Ground-state bootstrap of a double well coupled to two harmonic modes

On the whole of ℝ³, with ħ = 1, H = ½(p_x² + p_y² + p_z²) + V and
  V = 0.25(x² − 2)² + 3(y − x)² + (z − x)².
Bound the ground energy E₀ on both sides.

Bounds, including derived ones, are rounded outwards (lower ones down, upper ones up). Widths, growth factors and percentages come from the printed numbers, and keep two significant digits.

Expanded, V = 0.25x⁴ + 3x² − 6xy − 2xz + 3y² + z² + 1. The ground state is invariant under (x, y, z) → (−x, −y, −z). The partial derivatives of V are
  V_x = x³ + 6x − 6y − 2z
  V_y = −6x + 6y
  V_z = −2x + 2z
Stationarity, ⟨[H, O]⟩ = 0, gives
  O = xp_x: ⟨p_x²⟩ = ⟨x⁴⟩ + 6⟨x²⟩ − 6⟨xy⟩ − 2⟨xz⟩
  O = yp_y: ⟨p_y²⟩ = −6⟨xy⟩ + 6⟨y²⟩
  O = zp_z: ⟨p_z²⟩ = −2⟨xz⟩ + 2⟨z²⟩
  O = xp_y − yp_x: −⟨x³y⟩ − 6⟨x²⟩ + 6⟨y²⟩ + 2⟨yz⟩ = 0
  O = xp_z − zp_x: −⟨x³z⟩ − 2⟨x²⟩ − 4⟨xz⟩ + 6⟨yz⟩ + 2⟨z²⟩ = 0
So E₀ = ⟨ε⟩, with ε = 0.75x⁴ + 6x² − 12xy − 4xz + 6y² + 2z² + 1.

Every state has ⟨O†O⟩ ≥ 0, and the ground state also has ⟨O†[H, O]⟩ ≥ 0, as O cannot lower its energy. For O = ∂_x + W, with a polynomial W, these are ⟨P⟩ ≥ 0 and ⟨N⟩ ≥ 0, where
  P = xV_x + W² − W_x, N = ½V_xx − 2WV_x + 0.5|∇W|², and likewise in the other variables.

From below:
  O = ∂_x + 2.2x − 1.4y − 0.7z: P₁ = x⁴ + 10.84x² − 12.16xy − 5.08xz + 1.96y² + 1.96yz + 0.49z² − 2.2
  O = ∂_y − 1.4x + 1.8y − 0.3z: P₂ = 1.96x² − 11.04xy + 0.84xz + 9.24y² − 1.08yz + 0.09z² − 1.8
  O = ∂_z − 0.7x − 0.3y + 1.1z: P₃ = 0.49x² + 0.42xy − 3.54xz + 0.09y² − 0.66yz + 3.21z² − 1.1
  ε − 0.5P₁ − 0.5P₂ − 0.5P₃ = 0.25x⁴ − 0.645x² − 0.61xy − 0.11xz + 0.355y² − 0.11yz + 0.105z² + 3.55
This equals 2.5 + Σ vᵀGv, where the positive pivots of G's Gaussian elimination show that it is a sum of squares:
  v = (x², 1), G = [0.25, −0.5085; −0.5085, 1.05], pivots ≈ 0.25, 0.016
  v = (z, y, x), G = [0.105, −0.055, −0.055; −0.055, 0.355, −0.305; −0.055, −0.305, 0.372], pivots ≈ 0.11, 0.33, 0.0016
Hence E₀ ≥ 2.5.

Give weight 1 to x and weight 2 to y, z and each momentum. Both conditions, for all O up to a total weight, and stationarity, for products of two such O, form a semidefinite program in the moments. Its least and greatest ⟨H⟩ bound E₀, and its duals are checked exactly. The width between the bounds is relative to the zero-point energy, E₀ − min V ≈ 3.23.

constraints | free moments | lower | upper | width | seconds
⟨V⟩ with position moments only | 7 | 0 | none | — | 0.01
weight 2, without ⟨O†[H, O]⟩ ≥ 0 | 6 | 2.66 | none | — | 0.02
weight 2 (8 operators) | 6 | 2.66 | 3.40 | 0.23 | 0.04
weight 3 (14 operators) | 15 | 3.127 | 3.40 | 0.085 | 0.07
weight 4 (35 operators) | 31 | 3.22526 | 3.251 | 0.0080 | 0.3
weight 5 (56 operators) | 69 | 3.226103 | 3.22700 | 2.8×10⁻⁴ | 2
weight 6 (112 operators) | 107 | 3.22612405 | 3.22612408 | 9.3×10⁻⁹ | 15

Trial states give E₀ ≤ 3.63 (Hartree product) and E₀ ≤ 3.22612467 (24 oscillator states a variable). The bootstrap's upper bound passes the first at weight 2.

With constraints left out at weight 5, each bound's distance from the opposite end of the best interval, [3.22612405, 3.22612408], grows by the factor in brackets:

restriction | lower | upper
no product of two momenta | 3.2213 (×230) | 3.269 (×49)
no O above weight 2 mixes variables | 3.194 (×1500) | 3.307 (×92)
no O above weight 2 mixes three variables | 3.226066 (×2.8) | 3.2319 (×6.6)
⟨O†O⟩ only without momenta | 3.22533 (×38) | 3.251 (×28)
⟨O†[H, O]⟩ ≥ 0 only to weight 4, stationarity kept | 3.22526 (×41) | 3.251 (×28)

The same constraints bound other means. The further columns are uncertified.

mean of | certified at weight 5 | a loose optimum at weight 2, without ⟨O†[H, O]⟩ ≥ 0 | Hartree product state
x² | [1.3289, 1.3326] | 2.02 | 1.70
y² | [1.3866, 1.3905] | 2.06 | 1.75
z² | [1.4794, 1.4839] | 2.13 | 1.90
xy | [1.2180, 1.2218] | 1.90 | 1.55
yz | [1.1504, 1.1547] | 1.81 | 1.55
xz | [1.1730, 1.1771] | 1.84 | 1.55
x⁴ | [3.043, 3.055] | 4.09 | 3.85
p_x² | [1.3629, 1.3649] | 1.15 | 1.66

O = x + 0.61y + 0.62z − 0.1x³ has zero mean, ⟨O[H, O]⟩ ≤ 0.6166 and ⟨O²⟩ ≥ 5.0714, so E₁ − E₀ ≤ 0.122 (diagonalization gives 0.087). A Gaussian with variances 0.15, 0.2 and 0.35, centred at (−1.2, −1.2, −1.2), gives E₀ ≤ 3.635, above the best upper bound by 13% of the zero-point energy. The harmonic approximation min V + ½Σω, with min V ≈ 0 and ω ≈ 0.98, 1.76, 3.99, gives 3.365, which is provably too high.